The mean repulsion in the lowest P° level of three bosons on a centre of charge 6, from bounds on energies

Three identical spinless bosons of unit mass and charge −1 move around a fixed charge Z = 6. In the continuum and in atomic units, H = Σᵢ(pᵢ²/2 − 6/rᵢ) + Σᵢ<ⱼ 1/rᵢⱼ. The sector P° has L = 1 and odd parity, with multiplets at E₁ ≤ E₂ ≤ …. Enclose the mean of A = Σᵢ<ⱼ 1/rᵢⱼ in the exact state at E₁.

Bounds are rounded outwards (lower ones down, upper ones up), with the last percentage rounded down. Widths and that percentage come from the printed numbers.

Let E(s) be the lowest P° level of H + sA. Using the exact state as a trial function for it gives E(s) ≤ E₁ + s⟨A⟩. So an upper bound on E₁ and a lower bound on E(s) confine ⟨A⟩, from below if s > 0 and from above if s < 0. With 300 Gaussians exp(−Σ aᵢⱼ rᵢ·rⱼ) times one component of a vector u, with u linear in the rᵢ, projected on P°, E₁ ≤ −34.369608. That state has ⟨A⟩ = 5.4168, which isn't a bound. A separate calculation gives E₁ ≥ −34.370 and E₂ ≥ −33.285.

The free step is s = −1, where the sector begins with 1s²2p at −40.5. It gives ⟨A⟩ ≤ 6.131. For comparison, unscreened orbitals (1s²2p) have, in Slater integrals, F⁰(1s,1s) + 2F⁰(1s,2p) + 2G¹(1s,2p)/3 = (5/8 + 118/243 + 224/6561)Z ≈ 1.1447Z = 6.868.

Smaller steps need Temple's inequality, and so a lower bound ρ on the second level of H + sA. For s > 0, A ≥ 0 lets ρ stay at −33.285. For s < 0, H + sA = (1 − |s|)H + |s|(H − A), so ρ = −33.285(1 − |s|) − 40.5|s| will do. We reoptimize the Gaussians for each s, and use the form of the inequality that weights the residual by inverse kinetic energy, in ball arithmetic. The sixth column is the width of E(s)'s enclosure divided by the size of s.
s | ρ | E(s) ≤ | E(s) ≥ | ⟨A⟩ | width per step | seconds
−0.1 | −34.007 | −34.918188 | −34.918382 | ≤ 5.4878 | 0.0019 | 18
−0.03 | −33.502 | −34.532731 | −34.532897 | ≤ 5.4430 | 0.0055 | 17
−0.01 | −33.358 | −34.423845 | −34.424001 | ≤ 5.4393 | 0.016 | 17
−0.003 | −33.307 | −34.385864 | −34.386020 | ≤ 5.4707 | 0.052 | 17
0.003 | −33.285 | −34.353363 | −34.353521 | ≥ 5.3623 | 0.053 | 17
0.01 | −33.285 | −34.315508 | −34.315671 | ≥ 5.3937 | 0.016 | 18
0.03 | −33.285 | −34.207720 | −34.207903 | ≥ 5.3901 | 0.0061 | 18
0.1 | −33.285 | −33.834767 | −33.835093 | ≥ 5.3451 | 0.0033 | 18

The best steps are 0.01 and −0.01, so 5.3937 ≤ ⟨A⟩ ≤ 5.4393, a width of 0.84% of 5.4168. At s = 0 the same inequality gives E₁ ≥ −34.369763, a width of only 1.6×10⁻⁴. The upper bounds at s = 0 and ±0.1 bend as −0.69s², so a step costs about 0.69|s| + 1.6×10⁻⁴/|s|. That is least at |s| = 0.015, where the two sides add up to 0.042, against the actual 0.046.

With −34.369763 ≤ E₁ ≤ −34.369608, the virial theorem 2E₁ = ⟨A⟩ − 6⟨Σ1/rᵢ⟩ puts ⟨Σ1/rᵢ⟩ in [12.3554, 12.3632], against 13.50 without repulsion. By Jensen's inequality the mean distance between two bosons is at least 3/5.4393 ≥ 0.551, and the trial state's is 1.00. The unscreened 6.868 is at least 26% too high.